Conditions for an energy difference from 2-RDM bounds: one C=O bond and one C–C σ bond of vinyl acetate with its C4–C5 bond stretched to 2.85 Å

Vinyl acetate (C₄H₆O₂, SMILES C=COC(C)=O, with its heavy atoms numbered from the left), with its C4–C5 bond stretched from 1.50 to 2.85 Å. Bond lengths in Å: C4–O6 1.20. We keep 6 electrons in 6 atom-centred combinations of RHF/6-31G orbitals, and freeze the other 40. They are 1 = sp(C4→O6), 2 = sp(O6→C4), 3 = pz(C4), 4 = pz(O6), 5 = sp(C4→C5), 6 = p(C5→C4).

H = Σ h_pq E_pq + ½ Σ (pq|rs)(E_pq E_rs − δ_qr E_ps), where E_pq = a_p†a_q + b_p†b_q, and a and b annihilate up and down electrons. Our bounds are for this finite model, defined by these rounded integrals, with h_pq = h_qp, (pq|rs) = (qp|rs) = (rs|pq) and all others zero. Repulsion integrals under 2 were replaced by their mean field. All energies are in millihartree.
h11 = −2893, h22 = −3573, h33 = −2501, h44 = −2921, h55 = −2540, h66 = −1445, h12 = −810, h15 = −163, h16 = 4, h25 = 21, h26 = 14, h34 = −165, h56 = −48
(11|11) = 793, (11|22) = 607, (11|33) = 617, (11|44) = 465, (11|55) = 548, (11|66) = 216, (22|22) = 1126, (22|33) = 435, (22|44) = 817, (22|55) = 383, (22|66) = 204, (33|33) = 620, (33|44) = 364, (33|55) = 552, (33|66) = 218, (44|44) = 809, (44|55) = 319, (44|66) = 188, (55|55) = 677, (55|66) = 268, (66|66) = 539
(12|12) = 20, (13|13) = 71, (14|14) = 7, (15|15) = 39, (23|23) = 2, (24|24) = 91, (25|25) = 10, (26|26) = 5, (34|34) = 5, (35|35) = 71, (46|46) = 2, (56|56) = 6
(11|12) = 48, (11|15) = 17, (11|16) = 7, (11|25) = −4, (11|26) = −5, (11|34) = 6, (11|56) = −14, (22|12) = 23, (22|15) = 27, (22|16) = 7, (22|25) = −63, (22|26) = −9, (22|34) = −2, (22|56) = −18, (33|12) = 18, (33|15) = 8, (33|16) = 4, (33|25) = 11, (33|26) = −3, (33|34) = −3, (33|56) = −9, (44|15) = 23, (44|16) = 6, (44|25) = −43, (44|26) = −6, (44|34) = −8, (44|56) = −16, (55|12) = 4, (55|15) = −6, (55|25) = 27, (55|34) = −7, (55|56) = −3, (66|15) = −5, (66|16) = −3, (66|25) = 5, (66|26) = 3, (66|34) = −2, (66|56) = −7
(12|15) = 7, (12|25) = −2, (12|34) = 6, (13|14) = 13, (13|23) = 5, (13|24) = 23, (13|35) = 38, (14|23) = 3, (14|24) = 8, (14|35) = 7, (15|25) = −8, (15|26) = 2, (15|34) = 4, (23|24) = 4, (23|35) = 5, (24|35) = 9, (24|45) = −5, (24|46) = −3, (35|45) = −4

Let Δ be the energy of the lowest triplet with 6 electrons less that of the lowest singlet with 6, which is a spin gap within these orbitals. The difference of two lower bounds only estimates Δ. A rigorous window takes each lower bound against the other state's upper bound, so its width is the sum of the two gaps. Which conditions narrow it? The variational 2-RDM (two-electron reduced density matrix) lower bound, or bootstrap, is a semidefinite program. Its unknowns are the one- and two-body moments (expectation values), and it minimizes ⟨H⟩ under conditions that the true state meets. The moments that it finds, the minimizer, need not be those of any state. They can be taken real, and averaged over spin rotations and the changes of orbitals' signs that leave H unchanged. For an open shell, averaging over rotations makes the program smaller but the bound weaker. We start with the sum rules ⟨N⟩ = 6, ⟨E_pq N⟩ = 6⟨E_pq⟩ and ⟨S²⟩ = 0 for the singlet, or ⟨N⟩ = 6, ⟨E_pq N⟩ = 6⟨E_pq⟩ and ⟨S²⟩ = 2 for the triplet, and with ⟨O†O⟩ ≥ 0 for every O that removes two electrons (the P condition), adds two (Q) or moves one (G). At each step we try further conditions, going on to larger ones, up to a limit, if none gains much. We shortlist them by their results, and from that list keep for both states the cheapest that narrows the window at least half as much as the best. Where a cost differs between the states we give the larger.

For orbital 1, say, n1 = E11, q1 = n1 − 1, S1 is its spin, and s1 projects on single occupation. Numbers are computed in floating point unless they are called proved. Proved bounds are rounded outwards. Unproved energies and gains can be off by 1 in their last digit, as we round them so that they add up. Working uses the printed numbers, an expectation value given without working uses the unrounded moments, and a 0 may be a small number rounded.

The upper bounds come from trial states. Their main configurations are given as the number of electrons in each orbital, with their weights rounded down.
With 6 electrons, the lowest singlet eigenvector is at −11646.351, with 111111 21.2%, 021111 15.6%, 110211 14.8%, 020211 7.0%, 110220 5.6%, 111120 5.3%.
With 6 electrons, the lowest triplet eigenvector is at −11530.147, with 111111 30.2%, 021111 22.2%, 110211 18.9%, 020211 8.9%, 201111 6.3%, 200211 6.3%.
They put Δ at 116.204.

Step 1. P, Q and G leave gaps of 8.184 and 18.632. So the difference of the two lower bounds has an error of −10.448, and the window on Δ has width 26.816.

We look at the singlet. We show a few of the moments, rounded, in units of 10⁻⁴. We mostly pick ones that differ a lot from the trial state's, or that a test below depends on.
moment | meaning | trial state | minimizer
q4q5 | excess electrons in pz(O6) times excess electrons in sp(C4→C5) | 873 | 971
S3·S5 | spin correlation of pz(C4) and sp(C4→C5) | 392 | 556
S3·S6 | spin correlation of pz(C4) and p(C5→C4) | −447 | −592
S4·S5 | spin correlation of pz(O6) and sp(C4→C5) | −450 | −597
S4·S6 | spin correlation of pz(O6) and p(C5→C4) | 389 | 522
E51 | an electron from sp(C4→O6) to sp(C4→C5) | 600 | 604
E53² | a pair from pz(C4) to sp(C4→C5) | −172 | −354
Against the trial state, the minimizer changes the terms of H that move no electrons by −12.72. Among the others, it saves most on moving a pair from pz(C4) to sp(C4→C5) (−1.29), then an electron from sp(C4→O6) to sp(C4→C5) (−0.99), then two electrons from pz(C4) to sp(C4→O6) and sp(C4→C5) (−0.68).

To find the numbered tests, we scan thousands of simple inequalities at the minimizer, and pick a few that it breaks, favouring short ones with a large estimated gain.

Erdahl's T2 condition is ⟨O†O + OO†⟩ ≥ 0 for any sum O of products of a creator followed by two annihilators. The three-body terms cancel.
(1) This tests the amplitude for moving two electrons from pz(C4) and sp(C4→C5) to pz(O6) and p(C5→C4) with the T2 operators u = E53a4, v = E54a3 and w = E63a3, writing (u,v) for ⟨u†v + vu†⟩.
(u,u) = ⟨½ + ½ q3q4 − ½ q3q5 − ½ q4q5 − 2 S3·S5⟩ = 1761
(v,v) = ⟨½ + ½ q3q4 − ½ q3q5 − ½ q4q5 − 2 S4·S5⟩ = 4066
(w,w) = ⟨½ − ½ s3 − ½ q3q6⟩ = 1707
(u,v) = ⟨−¼ − ¼ q3q4 + ¼ q3q5 + ¼ q4q5 − S3·S4 + S3·S5 + S4·S5⟩ = 2717
(u,w) = ⟨−½ E43E65 − ½ E63E45⟩ = −1466
(v,w) = ⟨½ E63E45⟩ = −1825
For O = 6u − 3v + 2w, (O,O) = 36(1761) + 9(4066) + 4(1707) − 36(2717) + 24(−1466) − 12(−1825) = −4278, which is impossible. The trial state gives 2814.

We look at the triplet. The unit is now 10⁻³.
moment | meaning | trial state | minimizer
S1·S2 | spin correlation of sp(C4→O6) and sp(O6→C4) | −385 | −396
S3·S6 | spin correlation of pz(C4) and p(C5→C4) | 14 | 39
S4·S6 | spin correlation of pz(O6) and p(C5→C4) | −6 | 49
S5·S6 | spin correlation of sp(C4→C5) and p(C5→C4) | 237 | 67
E65 | an electron from sp(C4→C5) to p(C5→C4) | 7 | 196
Against the trial state, the minimizer changes the terms of H that move no electrons by −18.34. Among the others, it saves most on moving an electron from sp(C4→C5) to p(C5→C4) (−42.41).

(2) This tests the spins and occupations of pz(C4), pz(O6) and p(C5→C4) with the T2 operators u = E63a4 and v = E64a3.
(u,u) = ⟨½ + ½ q3q4 − ½ q3q6 − ½ q4q6 − 2 S3·S6⟩ = 500 + ½(−328) − ½(27) − ½(−27) − 2(39) = 258
(v,v) = ⟨½ + ½ q3q4 − ½ q3q6 − ½ q4q6 − 2 S4·S6⟩ = 500 + ½(−328) − ½(27) − ½(−27) − 2(49) = 238
(u,v) = ⟨−¼ − ¼ q3q4 + ¼ q3q6 + ¼ q4q6 − S3·S4 + S3·S6 + S4·S6⟩ = −250 − ¼(−328) + ¼(27) + ¼(−27) − (−430) + 39 + 49 = 350
For O = u − v, (O,O) = 258 + 238 − 2(350) = −204, which is impossible. The trial state gives 8.1.

(3) An odd number of electrons in sp(C4→O6), sp(O6→C4) and sp(C4→C5) leaves a net spin. With Y = q1 + q2 + q5 and T = S1 + S2 − S5, Y + 2Tz is odd, so its square is at least 1, and averaging over rotations gives 3Y² + 4T² ≥ 3.
⟨Y²⟩ = ⟨3 − s1 − s2 − s5 + 2 q1q2 + 2 q1q5 + 2 q2q5⟩ = 3000 − 531 − 536 − 922 + 2(−460) + 2(−19) + 2(8) = 69
⟨T²⟩ = ⟨¾ s1 + ¾ s2 + ¾ s5 + 2 S1·S2 − 2 S1·S5 − 2 S2·S5⟩ = ¾(531) + ¾(536) + ¾(922) + 2(−396) − 2(11) − 2(−6) ≈ 690
⟨3Y² + 4T² − 3⟩ = 3(69) + 4(690) − 3000 = −33, which is impossible. The trial state gives 19.8.

T1 is like T2, but for products of three annihilators. Braces limit O to some orbitals. Three sets in braces give the orbitals for each of O's three factors. Doublet or quartet limits O to that spin. We can ask that a few orbitals have a positive reduced density matrix, with only the electron numbers and spins that the other orbitals can complete. Its higher moments are new unknowns, shared with any other condition on those orbitals.
A condition's cost is its number of Lagrange multipliers: one for an equation or inequality, and r(r + 1)/2 for each spin block with r rows, which makes 2034 for P, Q and G. Its gain is the rise in the bound when we add it and solve again.
To search for good orbitals for a type of condition, we estimate the gains of many choices for one state, solve with up to three of the most promising, and list the best for that state. Other candidates may just take the orbitals of a numbered test. In all we solve with 16 conditions, and list 10.
condition | cost | singlet's gain | triplet's gain | error | width
(2) alone | 1 | 0.000 | 4.633 | −5.815 | 22.183
T2 on {6}†{3}{4} | 4 | 0.000 | 4.952 | −5.496 | 21.864
(1) with any coefficients | 6 | 0.297 | 3.745 | −7.000 | 22.774
T2 on {5,6}†{3}{3,4} | 24 | 0.321 | 6.921 | −3.848 | 19.574
(2) for every choice of orbitals | 60 | 0.000 | 4.888 | −5.560 | 21.928
density matrix of {1,2,5} | 105 | 0.282 | 0.645 | −10.085 | 25.889
density matrix of {3,4,6} | 105 | 0.675 | 5.287 | −5.836 | 20.854
quartet T2 on {3,5,6}†{5,6}{3,4,6} | 120 | 1.785 | 0.000 | −12.233 | 25.031
T1 on {3,4,5,6} | 220 | 2.400 | 8.266 | −4.582 | 16.150
quartet T2 on {1,2,4,5}†{1,3,4}{2,3,4} | 300 | 0.951 | 0.852 | −10.547 | 25.013
We keep T2 on {5,6}†{3}{3,4}, and the gaps become 7.863 and 11.711.

Step 2. The triplet has the larger gap. The unit is now 10⁻⁴.
moment | meaning | trial state | minimizer
s6 | p(C5→C4) singly occupied | 9977 | 9012
q1q6 | excess electrons in sp(C4→O6) times excess electrons in p(C5→C4) | −2 | 170
S1·S2 | spin correlation of sp(C4→O6) and sp(O6→C4) | −3855 | −3964
S5·S6 | spin correlation of sp(C4→C5) and p(C5→C4) | 2370 | −199
E65 | an electron from sp(C4→C5) to p(C5→C4) | 74 | 2877

The negative eigenvalues of the whole T1 matrix, over spin orbitals, add up to −1945 in those units, with most weight on products of the orbitals 345 (8%), 123 (7%), 124 (6%) and 366 (6%). Those of T2 add up to −4771, led by 5†34 (4%), 4†12 (3%), 3†12 (3%) and 5†12 (3%).

T2′ extends T2 by letting each of its two squares add its own single annihilators, on any of the same orbitals, to O.
(4) This tests the amplitude for moving an electron from sp(O6→C4) to p(C5→C4) with the T2′ operators u = E61a2, v = E62a1 and w = q6a1.
(u,u) = ⟨½ + ½ q1q2 − ½ q1q6 − ½ q2q6 − 2 S1·S6⟩ = 2695
(v,v) = ⟨½ + ½ q1q2 − ½ q1q6 − ½ q2q6 − 2 S2·S6⟩ = 2563
(w,w) = ⟨1 − s6⟩ = 988
(u,v) = ⟨−¼ − ¼ q1q2 + ¼ q1q6 + ¼ q2q6 − S1·S2 + S1·S6 + S2·S6⟩ = 2690
(u,w) = ⟨½ E62 − ½ E62n6 + ½ E12E61⟩ = −196
(v,w) = ⟨−½ E62 + E62n6 + ½ E62q1⟩ = 89
For O = 3u − 3v + w, (O,O) = 9(2695) + 9(2563) + 988 − 18(2690) + 6(−196) − 6(89) = −1820, which is impossible. The trial state gives 1186.

We solve with 22 conditions, and list 11.
condition | cost | singlet's gain | triplet's gain | error | width
T1 on {1,2,6} | 37 | 0.128 | 0.605 | −3.371 | 18.841
T2′ on {6}†{1}{2,6} | 58 | 0.000 | 0.535 | −3.313 | 19.039
quartet T2 on {1,2}†{3,4}{1,2,5} | 78 | 0.796 | 0.325 | −4.319 | 18.453
T2 on {1,2,5,6}†{4}{3,4} | 88 | 0.462 | 0.878 | −3.432 | 18.234
(4) for every choice of orbitals | 120 | 0.000 | 0.387 | −3.461 | 19.187
quartet T1 | 210 | 1.726 | 0.473 | −5.101 | 17.375
T1 on {3,4,5,6} | 220 | 2.079 | 1.355 | −4.572 | 16.140
quartet T2 on {1,2,4,5,6}†{1,3,4}{2,3,4} | 465 | 1.096 | 0.368 | −4.576 | 18.110
T2′ on {1,2,6} | 606 | 0.174 | 0.779 | −3.243 | 18.621
T1 on {1,2,3,4,5} | 875 | 3.546 | 4.957 | −2.437 | 11.071
T2′ on {2,3,5}†{1,3}{2,3,4} | 1066 | 0.334 | 1.560 | −2.622 | 17.680
We keep T1 on {1,2,3,4,5}, and the gaps become 4.317 and 6.754.

Step 3. The triplet has the larger gap.
moment | meaning | trial state | minimizer
S4·S6 | spin correlation of pz(O6) and p(C5→C4) | −63 | 410
S5·S6 | spin correlation of sp(C4→C5) and p(C5→C4) | 2370 | 529
E65 | an electron from sp(C4→C5) to p(C5→C4) | 74 | 2098
E65² | a pair from sp(C4→C5) to p(C5→C4) | 12 | 510
E43q5 | an electron from pz(C4) to pz(O6), times excess electrons in sp(C4→C5) | 86 | 653

(5) This tests the amplitude for moving an electron from pz(C4) to pz(O6) with the T2 operators u = E45a5, v = E35a5 and w = E46a6.
(u,u) = ⟨½ − ½ s5 − ½ q4q5⟩ = 5000 − ½(9157) − ½(390) = 226.5
(v,v) = ⟨½ − ½ s5 − ½ q3q5⟩ = 5000 − ½(9157) − ½(−407) = 625
(w,w) = ⟨½ − ½ s6 − ½ q4q6⟩ = 5000 − ½(9255) − ½(−354) = 549.5
(u,v) = ⟨−½ E43q5⟩ = −½(653) = −326.5
(u,w) = ⟨½ E65²⟩ = ½(510) = 255
(v,w) = 0
For O = 2u + v − w, (O,O) = 4(226.5) + 625 + 549.5 + 4(−326.5) − 4(255) − 2(0) = −245.5, which is impossible. The trial state gives 84. Mixing in 245.5/329.5 ≈ 75% of the trial state would repair it, so alone it can close at most that much of the gap.

We solve with 18 conditions, and list 9.
condition | cost | singlet's gain | triplet's gain | error | width
(5) alone | 1 | 0.000 | 0.175 | −2.262 | 10.896
quartet T2 on {3,4,5,6} | 300 | 0.595 | 0.000 | −3.032 | 10.476
quartet T2 on {1,2,5,6} | 300 | 0.111 | 0.215 | −2.333 | 10.745
quartet T2 on {1,2,5,6}†{1,3,4,5}{2,3,4,5} | 820 | 0.199 | 0.503 | −2.133 | 10.369
T1 on {1,2,3,5,6} | 875 | 0.537 | 1.463 | −1.511 | 9.071
T2 on {1,2,6}†{1,2,5}{2,5,6} | 1074 | 0.121 | 0.857 | −1.701 | 10.093
T2′ on {1,2,3,4,6}†{1,6}{2,5,6} | 2603 | 0.322 | 1.280 | −1.479 | 9.469
T2 on {1,2,3,4,5,6}†{1,6}{2,5,6} | 2676 | 0.343 | 1.335 | −1.445 | 9.393
all of T1 | 2695 | 2.562 | 3.950 | −1.049 | 4.559
We keep all of T1, and the gaps become 1.755 and 2.804.

Step 4. The triplet has the larger gap.
moment | meaning | trial state | minimizer
s6 | p(C5→C4) singly occupied | 9977 | 9564
S4·S6 | spin correlation of pz(O6) and p(C5→C4) | −63 | 260
S5·S6 | spin correlation of sp(C4→C5) and p(C5→C4) | 2370 | 1263
E51 | an electron from sp(C4→O6) to sp(C4→C5) | 834 | 846
E65 | an electron from sp(C4→C5) to p(C5→C4) | 74 | 1289

We solve with 6 conditions, and list 3.
condition | cost | singlet's gain | triplet's gain | error | width
quartet T2 on {1,2,4,5}†{1,3,4,5}{2,3,4,5} | 820 | 0.036 | 0.148 | −0.937 | 4.375
density matrix of {1,2,4,5} | 860 | 0.493 | 1.048 | −0.494 | 3.018
quartet T2 on {1,2,3,4,5,6}†{1,3,4,6}{2,3,4,6} | 1830 | 0.050 | 0.083 | −1.016 | 4.426
We keep the density matrix of {1,2,4,5}, and the gaps become 1.262 and 1.756.

For comparison, P, Q and G would leave 1.755 and 2.804 with all of T1 at a cost of 2695, or 0.258 and 1.643 with all of T2′ at a cost of 30201.

For the member of the multiplet with Sz = S, which S₊ annihilates, instead of the average over rotations, P, Q and G alone would cost 5772 and leave an energy gap of 2.105 for the triplet.

For the conditions that we kept, the Lagrange multipliers write H as a constant plus terms with nonnegative expectation values (a sum-of-squares certificate, too long to print). Rounding them and the trial states, checking in exact arithmetic and rounding the result outwards proves −11647.614 ≤ E(singlet) ≤ −11646.351 and −11531.904 ≤ E(triplet) ≤ −11530.146.
So 114.447 ≤ Δ ≤ 117.468.